Casimir bounds for spins 1/2 on a polyhedron of 8 triangles and 1 hexagon

All 8 sites have spin s = 1/2. H = Σ J Sᵢ·Sⱼ over 15 bonds:
J = 1 on 1–2, 1–6, 1–8, 2–3, 2–6, 3–4, 3–5, 3–6, 4–5, 4–7, 5–6, 5–7, 6–7, 6–8, 7–8
Bound E₀, the lowest of its 256 energies, by splitting H into solvable pieces.

Bounds are rounded outwards (lower ones down, upper ones up). Gaps, the slack and its shares come from the printed numbers.

If H is a sum of pieces, E₀ is at least the sum of their lowest eigenvalues. S(A) sums the spins on the sites A, so S(A)² = Σ s(s+1) + 2Σ Sᵢ·Sⱼ. Two such spins of sizes a and b, coupled to c (written a ⊗ b → c), have S(A)·S(B) = [c(c+1) − a(a+1) − b(b+1)]/2. Images are under (2 8)(3 7).

Minimizing each bond, E₀ ≥ −15×(1/2)×(1/2 + 1) = −11.25. That would need S₆·S(1,2,3,5,7,8) = −6×0.75 = −4.5, below its minimum −2.

A star is a site with some of its neighbours. A linear program shares the couplings among stars:
  0.5 S₆·S(1,2,3,5,7,8) ≥ −0.5×(1/2)×(3 + 1) = −1
  0.5 S₃·S(2,4,5,6) ≥ −0.5×(1/2)×(2 + 1) = −0.75; likewise S₇·S(4,5,6,8)
  0.5 S₅·S(3,4,6,7) ≥ −0.5×(1/2)×(2 + 1) = −0.75
  0.5 S₁·S(2,6,8) ≥ −0.5×(1/2)×(3/2 + 1) = −0.625
  0.5 S₂·S(1,3,6) ≥ −0.5×(1/2)×(3/2 + 1) = −0.625; likewise S₈·S(1,6,7)
  0.5 S₄·S(3,5,7) ≥ −0.5×(1/2)×(3/2 + 1) = −0.625
Pairs in several pieces get their full J: 2×0.5 = 1 on 1–2, 1–6, 2–3, 2–6, 3–4, 3–5, 3–6, 4–5, 5–6 (and pairs equivalent by symmetry). So E₀ ≥ −1 − 2×0.75 − 0.75 − 0.625 − 2×0.625 − 0.625 = −5.75. No weights do better: ⟨Sᵢ·Sⱼ⟩ = −0.25 on 1–2, 1–8, 2–6, 3–4, 3–5, 3–6, 4–7, 5–6, 5–7, 6–7, 6–8; −0.75 on 1–6, 2–3, 4–5, 7–8 obeys all such inequalities at this energy. But it makes S(1,2,6)² = 2.25 + 2×(−2×0.25 − 0.75) = −0.25, below its minimum 0.75.

Adding triangles:
  0.25 S(1,2,6)² ≥ 0.25×(1/2)×(3/2) = 0.1875; likewise S(1,6,8)²
  0.5 S₂·S(1,3) ≥ −0.5×(1/2)×(1 + 1) = −0.5; likewise S₈·S(1,7)
  0.25 S(2,3,6)² ≥ 0.25×(1/2)×(3/2) = 0.1875; likewise S(6,7,8)²
  0.25 S(3,4,5)² ≥ 0.25×(1/2)×(3/2) = 0.1875; likewise S(4,5,7)²
  0.25 S(3,5,6)² ≥ 0.25×(1/2)×(3/2) = 0.1875; likewise S(5,6,7)²
  0.5 S₄·S(3,7) ≥ −0.5×(1/2)×(1 + 1) = −0.5
Pairs in several pieces get their full J: 2×0.5 = 1 on 1–2, 1–6, 2–3, 2–6, 3–4, 3–5, 3–6, 4–5, 5–6 (and pairs equivalent by symmetry). Subtract the squares' s(s+1) terms, 6×0.75 = 4.5. So E₀ ≥ 2×0.1875 − 2×0.5 + 2×0.1875 + 2×0.1875 + 2×0.1875 − 0.5 − 4.5 = −4.5. Bicliques such as S(3,7)·S(4,5,6) gain nothing.

Any state's mean energy bounds E₀ from above. A collinear state with 2, 4, 5, 8 down frustrates 1–6, 3–6, 4–5, 6–7 and gives −11×0.25 + 4×0.25 = −1.75. In a coupled state Sᵢ acts as gᵢS(A) (projection theorem), with g = 1 at first. Joining A to B adds the energy K times the product S(A)·S(B), where K = Σ J gᵢgⱼ over the bonds between them:
  Align S(1,7) to 1: g = 1/2.
  Align S(4,6) to 1: g = 1/2.
  S(1,7) with S₈, 1 ⊗ 1/2 → 1/2: product (0.75 − 2 − 0.75)/2 = −1, K = 2×1×(1/2) = 1, energy −1; g scales by (2 − 1)/0.75 = 4/3 and −1/3.
  S(1,7,8) with S₃, 1/2 ⊗ 1/2 → 1: product (2 − 0.75 − 0.75)/2 = 0.25, K = 0, energy 0; g scales by 1/2 and 1/2.
  S(1,3,7,8) with S₂, 1 ⊗ 1/2 → 1/2: product (0.75 − 2 − 0.75)/2 = −1, K = 1×(1/3) + 1×(1/2) = 5/6, energy −5/6; g scales by (2 − 1)/0.75 = 4/3 and −1/3.
  S(1,2,3,7,8) with S₅, 1/2 ⊗ 1/2 → 1: product (2 − 0.75 − 0.75)/2 = 0.25, K = 1×(2/3) + 1×(4/9) = 10/9, energy 5/18; g scales by 1/2 and 1/2.
  S(1,2,3,5,7,8) with S(4,6), 1 ⊗ 1 → 0: product (0 − 2 − 2)/2 = −2, K = 3×1×(2/9)×(1/2) + 1×(−1/6)×(1/2) + 2×1×(1/3)×(1/2) + 2×1×(1/2)×(1/2) + 1×(−1/9)×(1/2) = 37/36, energy −37/18.
So E₀ ≤ −1 − 5/6 + 5/18 − 37/18 = −65/18, with S = 0.

method | certified E₀ | relative gap to −3.8538
15 bonds | ≥ −11.2500 | 192%
+ 106 stars | ≥ −5.7500 | 49%
+ 8 triangles | ≥ −4.5000 | 17%
+ 12 bicliques | ≥ −4.5000 | 17%
+ mixtures of S(A)², S(B)², S(A)·S(B) (0.1 s) | ≥ −4.0597 | 5.3%
SDP, ⟨O†O⟩ ≥ 0 for O linear in the spins (18 moments, <0.1 s) | ≥ −6.1633 | 60%
SDP, O quadratic (132 moments, <0.1 s) | ≥ −3.8642 | 0.27%
collinear | ≤ −1.7500 | 55%
coupled | ≤ −3.6111 | 6.3%
diagonalization (blocks ≤ 28, <0.1 s) | −3.8539 to −3.8538 | 0

Uncertified ⟨Sᵢ·Sⱼ⟩, averaged over images, in the ground state (coupled state in brackets): −0.446 (−0.417) on 1–2, −0.006 (−0.222) on 1–6, −0.397 (−0.500) on 2–3, −0.166 (0.139) on 2–6, −0.366 (−0.278) on 3–4, −0.171 (0.139) on 3–5, −0.047 (−0.278) on 3–6, −0.154 (−0.500) on 4–5, −0.506 (−0.500) on 5–6. The last split's slack, −3.8538 + 4.5 = 0.6462, divides among its pieces by how far their means in that state (from unrounded correlations) exceed their minima:
piece | mean | minimum | share with images
0.5 S₂·S(1,3) | −0.421 | −0.5 | 24%
0.25 S(2,3,6)² | 0.257 | 0.1875 | 22%
0.5 S₄·S(3,7) | −0.366 | −0.5 | 21%
0.25 S(1,2,6)² | 0.254 | 0.1875 | 21%
0.25 S(3,4,5)² | 0.217 | 0.1875 | 9%
0.25 S(3,5,6)² | 0.200 | 0.1875 | 4%
Rounding makes the shares total 101%.

Diagonalization finds S = 0 for the ground state. It puts other total spins, led by 1, above −3.2796, so at least 0.5742 higher.